Ground-state bootstrap of a chain of quartic oscillators

On the whole of ℝ⁴, with ħ = 1, H = ½(p_x² + p_y² + p_z² + p_w²) + V and
  V = (x² + y² + z² + w²) + 0.1(x⁴ + y⁴ + z⁴ + w⁴) + 0.5(y − z)² + 0.5[(x − y)⁴ + (z − w)⁴].
Bound the ground energy E₀ on both sides.

Bounds, including derived ones, are rounded outwards (lower ones down, upper ones up). Widths, growth factors and percentages come from the printed numbers, and keep two significant digits.

Expanded, V = 0.6x⁴ − 2x³y + 3x²y² − 2xy³ + 0.6y⁴ + 0.6z⁴ − 2z³w + 3z²w² − 2zw³ + 0.6w⁴ + x² + 1.5y² − yz + 1.5z² + w². The ground state is invariant under (x, y, z, w) → (−x, −y, −z, −w) and (x, y, z, w) → (w, z, y, x). The partial derivatives of V are
  V_x = 2.4x³ − 6x²y + 6xy² − 2y³ + 2x
  V_y = −2x³ + 6x²y − 6xy² + 2.4y³ + 3y − z
  V_z = 2.4z³ − 6z²w + 6zw² − 2w³ − y + 3z
  V_w = −2z³ + 6z²w − 6zw² + 2.4w³ + 2w
Stationarity, ⟨[H, O]⟩ = 0, gives
  O = xp_x: ⟨p_x²⟩ = 2.4⟨x⁴⟩ − 6⟨x³y⟩ + 6⟨x²y²⟩ − 2⟨xy³⟩ + 2⟨x²⟩
  O = yp_y: ⟨p_y²⟩ = −2⟨x³y⟩ + 6⟨x²y²⟩ − 6⟨xy³⟩ + 2.4⟨y⁴⟩ + 3⟨y²⟩ − ⟨yz⟩
  O = xp_y − yp_x: −2⟨x⁴⟩ + 3.6⟨x³y⟩ − 3.6⟨xy³⟩ + 2⟨y⁴⟩ + ⟨xy⟩ − ⟨xz⟩ = 0
  O = xp_z − zp_x: −2.4⟨x³z⟩ + 6⟨x²yz⟩ − 6⟨xy²z⟩ + 2.4⟨xz³⟩ − 6⟨xz²w⟩ + 6⟨xzw²⟩ − 2⟨xw³⟩ + 2⟨y³z⟩ − ⟨xy⟩ + ⟨xz⟩ = 0
  O = yp_w − wp_y: 2⟨x³w⟩ − 6⟨x²yw⟩ + 6⟨xy²w⟩ − 2.4⟨y³w⟩ − 2⟨yz³⟩ + 6⟨yz²w⟩ − 6⟨yzw²⟩ + 2.4⟨yw³⟩ − ⟨yw⟩ + ⟨zw⟩ = 0
  O = zp_w − wp_z: −2⟨z⁴⟩ + 3.6⟨z³w⟩ − 3.6⟨zw³⟩ + 2⟨w⁴⟩ + ⟨yw⟩ − ⟨zw⟩ = 0
So E₀ = ⟨ε⟩, with ε = 1.8x⁴ − 6x³y + 9x²y² − 6xy³ + 1.8y⁴ + 1.8z⁴ − 6z³w + 9z²w² − 6zw³ + 1.8w⁴ + 2x² + 3y² − 2yz + 3z² + 2w².

Every state has ⟨O†O⟩ ≥ 0, and the ground state also has ⟨O†[H, O]⟩ ≥ 0, as O cannot lower its energy. For O = ∂_x + W, with a polynomial W, these are ⟨P⟩ ≥ 0 and ⟨N⟩ ≥ 0, where
  P = xV_x + W² − W_x, N = ½V_xx − 2WV_x + 0.5|∇W|², and likewise in the other variables.

From below:
  O = ∂_x + 1.8x − 0.3y: P₁ = 2.4x⁴ − 6x³y + 6x²y² − 2xy³ + 5.24x² − 1.08xy + 0.09y² − 1.8
  O = ∂_y − 0.3x + 2y − 0.3z: P₂ = −2x³y + 6x²y² − 6xy³ + 2.4y⁴ + 0.09x² − 1.2xy + 0.18xz + 7y² − 2.2yz + 0.09z² − 2
  O = ∂_z − 0.3y + 2z − 0.3w: P₃ = 2.4z⁴ − 6z³w + 6z²w² − 2zw³ + 0.09y² − 2.2yz + 0.18yw + 7z² − 1.2zw + 0.09w² − 2
  O = ∂_w − 0.3z + 1.8w: P₄ = −2z³w + 6z²w² − 6zw³ + 2.4w⁴ + 0.09z² − 1.08zw + 5.24w² − 1.8
  ε − 0.5P₁ − 0.5P₂ − 0.5P₃ − 0.5P₄ = 0.6x⁴ − 2x³y + 3x²y² − 2xy³ + 0.6y⁴ + 0.6z⁴ − 2z³w + 3z²w² − 2zw³ + 0.6w⁴ − 0.665x² + 1.14xy − 0.09xz − 0.59y² + 0.2yz − 0.09yw − 0.59z² + 1.14zw − 0.665w² + 3.8
This is 3.38 plus a sum of squares, whose exact Gram matrix has size 10.
Hence E₀ ≥ 3.38.

From above:
  O = ∂_x + 2.4x − 0.2y: N₅ = −11.52x⁴ + 29.76x³y − 31.2x²y² + 12xy³ − 0.8y⁴ − 6x² − 5.2xy + 3y² + 3.9
  O = ∂_y − 0.2x + 2.6y: N₆ = −0.8x⁴ + 12.8x³y − 33.6x²y² + 32.16xy³ − 12.48y⁴ + 3x² − 4.8xy − 0.4xz − 12y² + 5.2yz + 4.9
  O = ∂_z + 2.6z − 0.2w: N₇ = −12.48z⁴ + 32.16z³w − 33.6z²w² + 12.8zw³ − 0.8w⁴ + 5.2yz − 0.4yw − 12z² − 4.8zw + 3w² + 4.9
  O = ∂_w − 0.2z + 2.4w: N₈ = −0.8z⁴ + 12z³w − 31.2z²w² + 29.76zw³ − 11.52w⁴ + 3z² − 5.2zw − 6w² + 3.9
  −ε − 0.23N₅ − 0.21N₆ − 0.21N₇ − 0.23N₈ = 1.0176x⁴ − 3.5328x³y + 5.232x²y² − 3.5136xy³ + 1.0048y⁴ + 1.0048z⁴ − 3.5136z³w + 5.232z²w² − 3.5328zw³ + 1.0176w⁴ − 1.25x² + 2.204xy + 0.084xz − 1.17y² − 0.184yz + 0.084yw − 1.17z² + 2.204zw − 1.25w² − 3.852
This is −4.68 plus a sum of squares, whose exact Gram matrix has size 10.
Hence E₀ ≤ 4.68.

Give weight 1 to x, y, z and w and weight 2 to each momentum. Both conditions, for all O up to a total weight, and stationarity, for products of two such O, form a semidefinite program in the moments. Its least and greatest ⟨H⟩ bound E₀, and its duals are checked exactly. The width between the bounds is relative to the zero-point energy, E₀ − min V ≈ 3.84.

constraints | free moments | lower | upper | width | seconds
⟨V⟩ with position moments only | 25 | 0 | none | — | 0.03
weight 2, without ⟨O†[H, O]⟩ ≥ 0 | 23 | 3.48 | none | — | 0.04
weight 2 (19 operators) | 23 | 3.48 | 4.43 | 0.25 | 0.07
weight 3 (55 operators) | 79 | 3.8393 | 3.869 | 0.0077 | 0.5
weight 4 (140 operators) | 209 | 3.8413611 | 3.84155 | 4.9×10⁻⁵ | 12

Trial states give E₀ ≤ 4.00 (Hartree product) and E₀ ≤ 3.8413679 (15 oscillator states a variable). The bootstrap's upper bound passes the first at weight 3.

With constraints left out at weight 3, each bound's distance from the opposite end of the best interval, [3.8413611, 3.8413679], grows by the factor in brackets:

restriction | lower | upper
momenta appear in no product | 3.8347 (×3.2) | 4.42 (×21)
no O above weight 2 mixes variables | 3.789 (×25) | 3.96 (×4.3)
no O above weight 2 mixes three variables | 3.8393 (×1.0) | 3.869 (×1.0)
⟨O†[H, O]⟩ ≥ 0 only to weight 2, stationarity kept | 3.48 (×170) | 4.43 (×21)
⟨O†O⟩ only to weight 2 | 3.49 (×170) | 4.43 (×21)

The same constraints bound other means. The further columns are uncertified.

mean of | certified at weight 3 | a loose optimum at weight 2, without ⟨O†[H, O]⟩ ≥ 0 | Hartree product state
x² | [0.2566, 0.2600] | 0.2897 | 0.23
y² | [0.2353, 0.2375] | 0.26 | 0.21
xy | [0.0565, 0.0592] | 0.038 | 0 within 10⁻⁴
yw | [0.0086, 0.0108] | 0.0074 | 0 within 10⁻⁴
x⁴ | [0.1954, 0.1994] | 0.1572 | 0.15
p_x² | [1.025, 1.037] | 0.88 | 1.10

The loose optimum has ⟨x⁴⟩/⟨x²⟩² = 1.87, while the true ratio is in [2.89, 3.03]. O = x + y + z + w − 0.01x³ − 0.01x²y − 0.01zw² − 0.01w³ has zero mean, ⟨O[H, O]⟩ ≤ 1.9774 and ⟨O²⟩ ≥ 1.3042, so E₁ − E₀ ≤ 1.517 (diagonalization gives 1.514). A Gaussian with variances 0.23, 0.21, 0.21 and 0.23 gives E₀ ≤ 4.007, above the best upper bound by 4.3% of the zero-point energy.